Grand potential of free fermions on the honeycomb lattice with second neighbours at T = 1/2

The infinite honeycomb lattice with second neighbours has sites A and B in each cell (r₁,r₂). With a bare letter meaning cell 0, the bonds of type 1 are the translates of A–B, A–B(−1,0) and A–B(0,−1); those of type 2 are the translates of A–A(1,0), A–A(0,1), A–A(1,−1), B–B(1,0), B–B(0,1) and B–B(1,−1). Spinless fermions hop with the one-particle matrix h, whose elements are −2 on type 1 and −1 on type 2, with site energies 1 on A and −1 on B measured from the chemical potential. With Boltzmann's constant 1, bound W = −T ln 2 − Ω, where Ω is the grand potential per site.

Bounds are rounded outwards (lower ones down, upper ones up), and the gaps between them come from the printed numbers.

Over h's eigenvalues ε, Ω = ⟨ε⟩/2 − T⟨ln 2cosh(ε/2T)⟩. So W is the mean of g(x) = (1/2) ln cosh(√x) over the spectrum of x = h². As a sum of T ln(1 + x/ν²) over Matsubara frequencies ν, g has derivatives of alternating sign. The largest absolute row sum of h is 13, so x ≤ 169.

Summing the squares in a row of hᵏ gives the diagonal of h²ᵏ.
At A, h²: 3×2² + 7×1² = 19; h⁴: 19² + 6×8² + 12×4² + 6×2² + 6×1² = 967; h⁶: 3×102² + 6×68² + 53² + 3×52² + 6×38² + 6×24² + 6×18² + 6×15² + 3×12² + 6×6² + 12×3² + 6×1² = 86053.
At B, h²: 3×2² + 7×1² = 19; h⁴: 19² + 12×8² + 6×4² + 6×2² + 6×1² = 1255; h⁶: 115² + 3×102² + 6×88² + 3×52² + 6×38² + 6×36² + 6×21² + 6×18² + 3×12² + 6×6² + 12×3² + 6×1² = 120805.

For k = 0, 1, …, the moments mₖ = ⟨xᵏ⟩ begin 1, 19, 1111, 103429, 11353615, 1335772429, 163472315881, 20545942985419. The means of (169 − x)xᵏ begin 150, 2100, 84330, 6125886, 582988506, 62273224620.

A Gauss, Radau or Lobatto rule replaces the spectrum by a few weighted nodes with the same moments up to order K, fixing none, one or both ends of x's range as nodes. The others are the roots of a polynomial that is orthogonal under the weight which vanishes at those ends. The rule integrates a Hermite interpolant of g, whose remainder has one sign, so rules with a node at 0 give lower bounds and the others upper bounds.
K = 1: Lobatto gives (150/169) g(0) + (19/169) g(169), so W ≥ 0.691.
   Gauss gives g(19), so W ≤ 1.833.
K = 2: Radau gives (750/1111) g(0) + (361/1111) g(1111/19), so W ≥ 1.129.
   Radau gives (30/31) g(14) + (1/31) g(169) ≈ 1.4754 + 0.1985, so W ≤ 1.674.
K = 3: Lobatto gives 0.5781 g(0) + 0.4059 g(2811/70) + 0.01598 g(169) ≈ 0 + 1.145 + 0.098, so W ≥ 1.243.
   Gauss, from the roots of 25x² − 2744x + 24361, gives 0.8975 g(9.743) + 0.102546 g(100.017) ≈ 1.0905 + 0.4772, so W ≤ 1.568.
K = 4: Radau, from the roots of 121805x² − 16801511x + 319384704, gives 0.42419 g(0) + 0.51206 g(22.77) + 0.063749 g(115.2) ≈ 0 + 1.044 + 0.320, so W ≥ 1.364.
   Radau, from the roots of 9155x² − 824211x + 6392013, gives 0.8654 g(8.571) + 0.1276 g(81.46) + 0.007025 g(169) ≈ 0.968 + 0.532 + 0.043, so W ≤ 1.543.

Gaps are relative to the last row's midpoint, W ≈ 1.45, and some odd K are skipped.
K | W ≥ | W ≤ | gap/W
5 | 1.390 | 1.510 | 8.3%
6 | 1.417 | 1.497 | 5.5%
7 | 1.423 | 1.476 | 3.7%
8 | 1.431 | 1.469 | 2.6%
10 | 1.438 | 1.457 | 1.3%
12 | 1.4432 | 1.4522 | 0.62%
14 | 1.4454 | 1.4502 | 0.33%
16 | 1.4463 | 1.4489 | 0.18%
18 | 1.4468 | 1.4482 | 0.097%
20 | 1.44713 | 1.44785 | 0.050%
These rules and 20 exact moments took 0.2 s. The high-temperature series begins 19/4 − 1111/24 + 103429/90 − 5514613/144 ≈ −37188, with growing terms. At K = 8, knowing only x ≤ 338 gives W ≤ 1.473, and having no ceiling W ≤ 1.476, which multiply the gap by 1.1 and 1.2.

The derivatives of ½√x tanh(√x/2T) and of √x alternate too. At K = 20, the first gives the energy −1.7268 ≤ ⟨H − μN⟩ ≤ −1.7225 per site, hence for the entropy s = (⟨H − μN⟩ − Ω)/T, 0.133 ≤ s ≤ 0.144. The second gives −1.768 ≤ Ω ≤ −1.737 at T = 0.